Blume–Emery–Griffiths model on the ruby lattice, with J₁, J₂, K₁ and D

The infinite ruby lattice has sites (−1,−1), (2,−1), (1,1), (3,1), (−1,2), (1,3), repeated with periods (5,0) and (0,5), with metric R² = x² + xy + y². Each site has a spin S = 0 or ±1, and H = Σ J SᵢSⱼ + Σ K Sᵢ²Sⱼ² + Σ D Sᵢ², counting each pair once, with couplings labelled by symmetry class.

class | R² | example | pairs per site
1 | 3 | (2,−1) to (1,1) | 1
2 | 4 | (1,1) to (3,1) | 1

Bound the ground-state energy per site, E₀, for (J₁, J₂, K₁, D) = (5, 3, 4, 2), (−3, 2, 1, 2), (3, −2, −2, 3) and (3, 1, −2, 1).

With spatial averages Q = ⟨S²⟩, C = ⟨SᵢSⱼ⟩ and X = ⟨Sᵢ²Sⱼ²⟩, the energy per site is E = J₁C₁ + J₂C₂ + K₁X₁ + DQ. An inequality that holds in every state of a small cluster can be averaged over all the cluster's symmetry images. That makes it a linear constraint on these moments in any configuration, periodic or not. Below, a, b, c, … are the values on a cluster's sites, in order, and brackets give the classes of their pairs. Each step adds a constraint that the last optimum violates, and minimizes E again. The steps were picked from a wider search, with the final certificate known.

For (5, 3, 4, 2), E = 2Q + 5C₁ + 3C₂ + 4X₁. Term by term, E ≥ −8 at the moments (Q, C₁, C₂, X₁) = (0, −1, −1, 0).
On the pair a (2,−1), b (1,1) [in class 1], ab + a²b² ≥ 0 in all 3² states, so L₁ = C₁ + X₁ ≥ 0. It was −1 at the last optimum; now linear programming gives E ≥ −4 at (0, −1, −1, 1).
On (1,1), (3,1) [in class 2], a² + b² + 2ab ≥ 0 in all 3² states, so L₂ = Q + C₂ ≥ 0. It was −1; now E ≥ −2 at (1, −1, −1, 1).
On the equilateral triangle a (1,1), b (3,1), c (1,3) [all pairs in class 2], a² + b² + c² + 2ab + 2ac + 2bc ≥ 0 in all 3³ states, so L₃ = Q + 2C₂ ≥ 0. It was −1; now E ≥ −1 at (0, −1, 0, 1).
On the sites of L₁, a² + b² − 2a²b² ≥ 0 in all 3² states, so L₄ = Q − X₁ ≥ 0. It was −1; now E ≥ −1/2 at (1, −1, −1/2, 1).
On the sites of L₃, ab + ac + bc ≥ −1 in all 3³ states, so L₅ = 1 + 3C₂ ≥ 0. It was −1/2; now E ≥ −1/3 at (2/3, −2/3, −1/3, 2/3).
The certificate is E + 1/3 = 5L₁ + L₃ + L₄ + (1/3)L₅, in which no term is negative. From above, a search of periodic cells suggests S = −1 where 4x − y ≡ 1, 9, 12, 13 mod 15; S = +1 for 3, 4, 6, 7; otherwise S = 0 (18-site cell). Per cell SᵢSⱼ sums to −12 over 18 and −6 over 18 pairs, which matches the optimum, so E₀ = −1/3.
Relative to the ordering energy (a uniformly random configuration’s energy minus this one’s), 28/9 + 1/3 = 31/9, the gap went 223%, 106%, 48%, 19%, 4.8%, 0, and dropping one constraint reopens it to 135% (L₁), 9.7% (L₃), 19% (L₄) or 4.8% (L₅). For general couplings the multipliers are J₁ on L₁, K₁ + D − J₁ on L₃, J₁ − K₁ on L₄ and (2J₁ + J₂ − 2K₁ − 2D)/3 on L₅. Varying D alone, the proof holds for 1 ≤ D ≤ 5/2. Below 1 the structure is beaten by S = −1 where y ≡ 1, 4, 7, 8 mod 10; otherwise S = +1 (12-site cell), with moments (1, −1, −1/3, 1). Above 5/2 it is beaten by S = 0 everywhere, with moments (0, 0, 0, 0).

For (−3, 2, 1, 2), E = 2Q − 3C₁ + 2C₂ + X₁. With L₁ to L₅, E ≥ −3 at (0, 1, 0, 0).
On the sites of L₁, the integer N = b−a has ⟨N⟩ = 0 and ⟨N²⟩ = 2Q − 2C₁, so N(N−1) ≥ 0 gives L₆ = Q − C₁ ≥ 0. It was −1; now E ≥ −5/3 at (1, 1, −1/3, 0).
On the sites of L₁, −ab + a²b² ≥ 0 in all 3² states, so L₇ = −C₁ + X₁ ≥ 0. It was −1; now E ≥ −2/3 at (2/3, 2/3, −1/3, 2/3).
The certificate is E + 2/3 = (2/3)L₅ + 2L₆ + L₇. Take S = −1 where y ≡ 1, 2, 8, 9 mod 10; otherwise S = +1 (12-site cell). Per cell SᵢSⱼ sums to 12 over 12 and −4 over 12 pairs, and the moments are (1, 1, −1/3, 1), so E₀ = −2/3.
Relative to the ordering energy, 16/9 + 2/3 = 22/9, the gap went 95%, 41%, 0, and dropping one constraint reopens it to 14% (L₅) or 41% (L₇). Dropping just L₆ costs nothing. The simpler choice of S = 0 everywhere has moments (0, 0, 0, 0), so the certificate's nonzero term is L₅ = 1, and it lies (2/3)·1 = 2/3 above the lower bound.

For (3, −2, −2, 3), E = 3Q + 3C₁ − 2C₂ − 2X₁. With L₁ to L₇, E ≥ −4 at (1, −1, 1, 1).
The certificate is E + 4 = L₁ + 3L₄ + 2(1 + C₁) + 2(1 − C₂). Take S = −1 where x ≡ 2, 4 mod 5; otherwise S = +1 (6-site cell). Per cell SᵢSⱼ sums to −6 over 6 and 6 over 6 pairs, which matches the optimum, so E₀ = −4.
Relative to the ordering energy, 10/9 + 4 = 46/9, dropping one constraint reopens the gap to 20% (L₁) or 59% (L₄). As Q = 1 + L₁ + L₄ − (1 + C₁), and Q ≤ 1 always, any configuration within ε of E₀ has 1 − (1/2)ε ≤ Q ≤ 1.

For (3, 1, −2, 1), E = Q + 3C₁ + C₂ − 2X₁. With L₁ to L₇, E ≥ −13/3 at (1, −1, −1/3, 1).
The certificate is E + 13/3 = L₄ + (1/3)L₅ + 3(1 + C₁) + (1 − X₁). Take S = −1 where y ≡ 1, 4, 7, 8 mod 10; otherwise S = +1 (12-site cell). Per cell SᵢSⱼ sums to −12 over 12 and −4 over 12 pairs, which matches the optimum, so E₀ = −13/3.
Relative to the ordering energy, −2/9 + 13/3 = 37/9, dropping one constraint reopens the gap to 16% (L₄) or 4.1% (L₅). For general couplings the multipliers are D on L₄, J₂/3 on L₅, J₁ on (1 + C₁) and −K₁ − D on (1 − X₁). Varying D alone, the proof holds for 0 ≤ D ≤ 2.

The searches whose results were kept took 0.02 s, with candidate clusters and inequalities already listed.